Ground-state energy of a 6:1 mixture of point ions with Z = 3 and 4 in 2 dimensions

Classical point ions of the species P and Q, with charges Z = 3 and 4, fill a plane in the proportions 6:1. The pair energy is Z_i Z_j/r. A rigid background of charge density −1 neutralizes them, so a formula unit takes the area 22. Bound E₀, the infimum of the energy per formula unit P₆Q over all periodic arrangements, with any cell.

Bounds are rounded outwards (lower ones down, upper ones up). Gaps and other differences come from the printed bounds.

Write 1/r = ∫ exp(−τr²) dτ/√(πτ). Each Gaussian is nonnegative and so is its transform, so it contributes at least the larger of 0 and ½[22π/τ − 70], from the mean density and ΣZ² = 70, before the background removes the first term. They cross at τ = (11/35)π. Integrating gives Onsager's smearing bound, E₀ ≥ −2 × 70 × √(11/35) ≥ −78.49.

Neutral crystals can coexist as thick slabs, and their energies add. The table gives Ewald energies per particle. It has the pure crystals and the best compounds tried (overall or for this composition), whose free parameters are tuned within a range.
formula | structure type | if unmixed | change | value, at most
P | triangular | – | – | −10.187138
Q | triangular | – | – | −15.684126
PQ₂ | centred honeycomb | −13.851797 | 0.0035 | −13.848318
PQ₂ | double rows (b/a = 5) | −13.851797 | 0.0070 | −13.844821
P₂Q | centred honeycomb | −12.019467 | 0.00081 | −12.018662
P₃Q | centred kagome | −11.561385 | 0.0067 | −11.554671
P₆Q | triangles in triangles | −10.972422 | 0.86 | −10.108244
The lowest combination with the right composition is 6 P + Q, with E ≤ −76.8069.

More generally, replace each pair energy by a smooth h_ij(r) that is no larger. If the matrix of Fourier transforms ĥ_ij(k) is positive semidefinite, the sum of h over all pairs and self-pairs is a sum of squares over k, so keeping k = 0 alone gives E₀ ≥ [Σ n_i n_j ∫(h_ij − v_ij)/22 − Σ n_i h_ii(0)]/2, where n = 6, 1 and v_ij is the true pair energy. A semidefinite program takes h_ij as a Gaussian-smoothed pair energy plus a polynomial in r² times a Gaussian, and interval arithmetic verifies it. Its dual is the relaxed optimum, a set of neighbour shells (uncertified, and counted only above 0.02 neighbours) that no crystal need have. The table has the nearest shell of each kind of pair. Gaps are relative to the size of the upper bound.
method | P around P | Q around P | Q around Q | lower bound | gap | seconds (per Gaussian width)
Gaussians | – | – | – | −78.49 | 2.2% | –
degree 3 | 5.19 at 1.88 | 1.09 at 2.02 | – | −76.8844 | 0.10% | 0.3
degree 7 | 4.86 at 1.87 | 1.09 at 2.00 | – | −76.8288 | 0.029% | 0.4
degree 15 | 4.85 at 1.87 | 1.08 at 2.00 | 0.26 at 4.10 | −76.8236 | 0.022% | 0.7
degree 25 | 4.85 at 1.87 | 1.08 at 2.00 | 0.39 at 4.05 | −76.8234 | 0.021% | 1.7
So −76.8234 ≤ E₀ ≤ −76.8069. For comparison, P has 6 P around P at 1.86; Q has 6 Q around Q at 2.15.

Do the species mix? For one species with Z = 1 at density 1, the same method proves an energy ε of at least −1.9605158 per particle. By scaling, a fully separated state, whatever its crystals, has E ≥ Σ n Z^(3/2) ε ≥ −76.8070, and the pure crystals above give E ≤ −76.8069. No trial state here is below −76.8070, so the bounds only show that mixing saves at most 0.0165 per formula unit.